Is there a complete gap above band 1 of a rectangular lattice with plane group p2mm?

An atom in the infinite continuum has H = −∇² + V with

V = −0.6 cos y + 0.6 cos x cos y.

The coordinates are the phases bᵢ·r of the cell's reciprocal basis, so ∇² = ∂x² + 0.75∂y², with energies in units of ħ²b₁²/2m. Reciprocal vectors G = (h, j) have integer entries, and |G|² = h² + 0.75j². Bound Δ = min E₂(k) − max E₁(k), over the whole Brillouin zone of the primitive cell.

Bounds are rounded outwards (lower ones down, upper ones up), and squared distances are rounded up. Percentages and bounds on Δ come from the printed numbers, unless marked “before rounding” or “by slope”.

Term by term, V ≥ v = −(0.6×1 + 0.6×1) = −1.2.

Symmetry and time reversal leave 1/4 of the zone, a quadrilateral with corners Γ = (0, 0), Y = (0, 1/2), X = (1/2, 0) and S = (1/2, 1/2), where |k|² ≤ 7/16. Plane waves up to a cutoff give upper bounds. On the rest H(k) ≥ d(G) = (|G| − |k|max)² − 1.2. If every d exceeds 0.7, subtracting Σ V|G⟩⟨G|V/(d − 0.7) over them (Schur) gives a lower matrix, whose levels below 0.7 are lower bounds at every k. Where a coarse search puts the edges, the two matrices give:

G² up to | waves | least d | E₁ at S | E₂ at X
3 | 11 | (√4 − 0.661)² − 1.2 ≈ 0.6 | ≤ −0.098, no lower bound | ≤ 0.185, no lower bound
6.75 | 23 | (√7 − 0.661)² − 1.2 ≈ 2.7 | [−0.1378, −0.1325] | [0.1732, 0.1744]
13 | 51 | (√15.75 − 0.661)² − 1.2 ≈ 9.7 | [−0.135195, −0.135192] | [0.173928, 0.173930]

With 51 waves, the symmetry points and corners show that Δ ≤ 0.174 + 0.136 = 0.31:

k | levels for V = 0 | E₁ | E₂
Γ | 0, 3/4 (×2) | [−0.271, −0.270] | [0.642, 0.643]
Y | 3/16 (×2) | [−0.244, −0.243] | [0.378, 0.379]
X | 1/4 (×2) | [−0.151, −0.150] | [0.173, 0.174]
S | 7/16 (×4) | [−0.136, −0.135] | [0.251, 0.252]

In between, use that H(k) − |k|² is affine in k. Cut the domain into six cells and freeze the lowest state of each centre. Its energy is at least E₁ and convex in k, so the corners prove E₁ ≤ −0.070:

corners | top Ritz value there
Γ, Y, (1/4, 1/4) | −0.230, −0.188, −0.203
Γ, X, (1/4, 1/4) | −0.244, −0.070, −0.195
(1/4, 1/4), Y, (1/4, 1/2) | −0.184, −0.228, −0.189
(1/4, 1/4), (1/4, 1/2), S | −0.179, −0.186, −0.079
(1/4, 1/4), X, (1/2, 1/4) | −0.168, −0.116, −0.120
(1/4, 1/4), (1/2, 1/4), S | −0.164, −0.121, −0.093

For E₂, cut the domain afresh, and in each cell add to the lower matrix a large multiple of the projector on the centre's lowest state. That has rank one, so the least eigenvalue μ is still at most E₂. For any point c, μ − |k − c|² is concave in k, so its least value at the corners bounds the whole cell. With rounded entries this gives E₂ ≥ 0.141:

corners | μ there | c | squared distance to c | least difference
Γ, Y, S | 0.607, 0.355, 0.150 | (0.45, 0.5) | 0.390, 0.203, 0.003 | 0.147
Γ, (1/4, 0), (1/4, 1/4) | 0.642, 0.357, 0.373 | (0.25, 0.08) | 0.068, 0.005, 0.022 | 0.351
(1/4, 0), (3/8, 1/8), (1/4, 1/4) | 0.358, 0.230, 0.380 | (3/8, 1/8) | 0.028, 0, 0.028 | 0.230
(1/4, 0), X, (3/8, 1/8) | 0.343, 0.141, 0.236 | X | 0.063, 0, 0.028 | 0.141
(1/4, 1/4), X, (1/2, 1/4) | 0.350, 0.157, 0.187 | (0.5, 0.05) | 0.093, 0.002, 0.030 | 0.155
(1/4, 1/4), (1/2, 1/4), S | 0.338, 0.190, 0.233 | (0.5, 0.26) | 0.063, 0.001, 0.044 | 0.189

Conversely, E₁ ≥ −0.1351945 at S and E₂ ≤ 0.1739294 at X, so Δ ≤ 0.3091239. The slack is the distance to that, as a share of its size. Now bisect the worst cell repeatedly, each half keeping its parent's bound if that is better. Here the corner values and distances aren't rounded. For comparison, the last column uses only that √(E + 1.2) has slope at most 1 in k, with at least as many cells.

cells | max E₁ ≤ | min E₂ ≥ | Δ ≥ | slack | time | Δ ≥, by slope
2 + 2 | 0.005 | 0.108 | 0.103 | 67% | 12 ms | −1.148
6 + 6 | −0.070 | 0.141 | 0.211 | 32% | 55 ms | −0.546
24 + 24 | −0.1305 | 0.1735 | 0.3040 | 1.7% | 0.2 s | −0.031
100 + 100 | −0.1351910 | 0.1739289 | 0.3091199 | 0.0013% | 1.0 s | 0.188

So 0.3091199 ≤ Δ ≤ 0.3091239, and the gap is complete. Before rounding, the cutoff's uncertainty in the two levels behind the upper bound makes up 69% of this interval. Discarding the cells whose bounds rule them out puts the maximum within 0.011 of S and the minimum within 0.0017 of X, up to symmetry, so the gap is indirect.

The same proof at other depths gives:

V scaled by | max E₁ | min E₂ | Δ
0.25 | [0.315, 0.317] | [0.245, 0.246] | [−0.072, −0.069]
0.5 | [0.178, 0.179] | [0.230, 0.231] | [0.051, 0.053]
0.75 | [0.027, 0.028] | [0.207, 0.208] | [0.179, 0.181]
1 | [−0.1351945, −0.1351910] | [0.1739289, 0.1739294] | [0.3091199, 0.3091239]

The gap opens between 0.25 and 0.5 times this depth.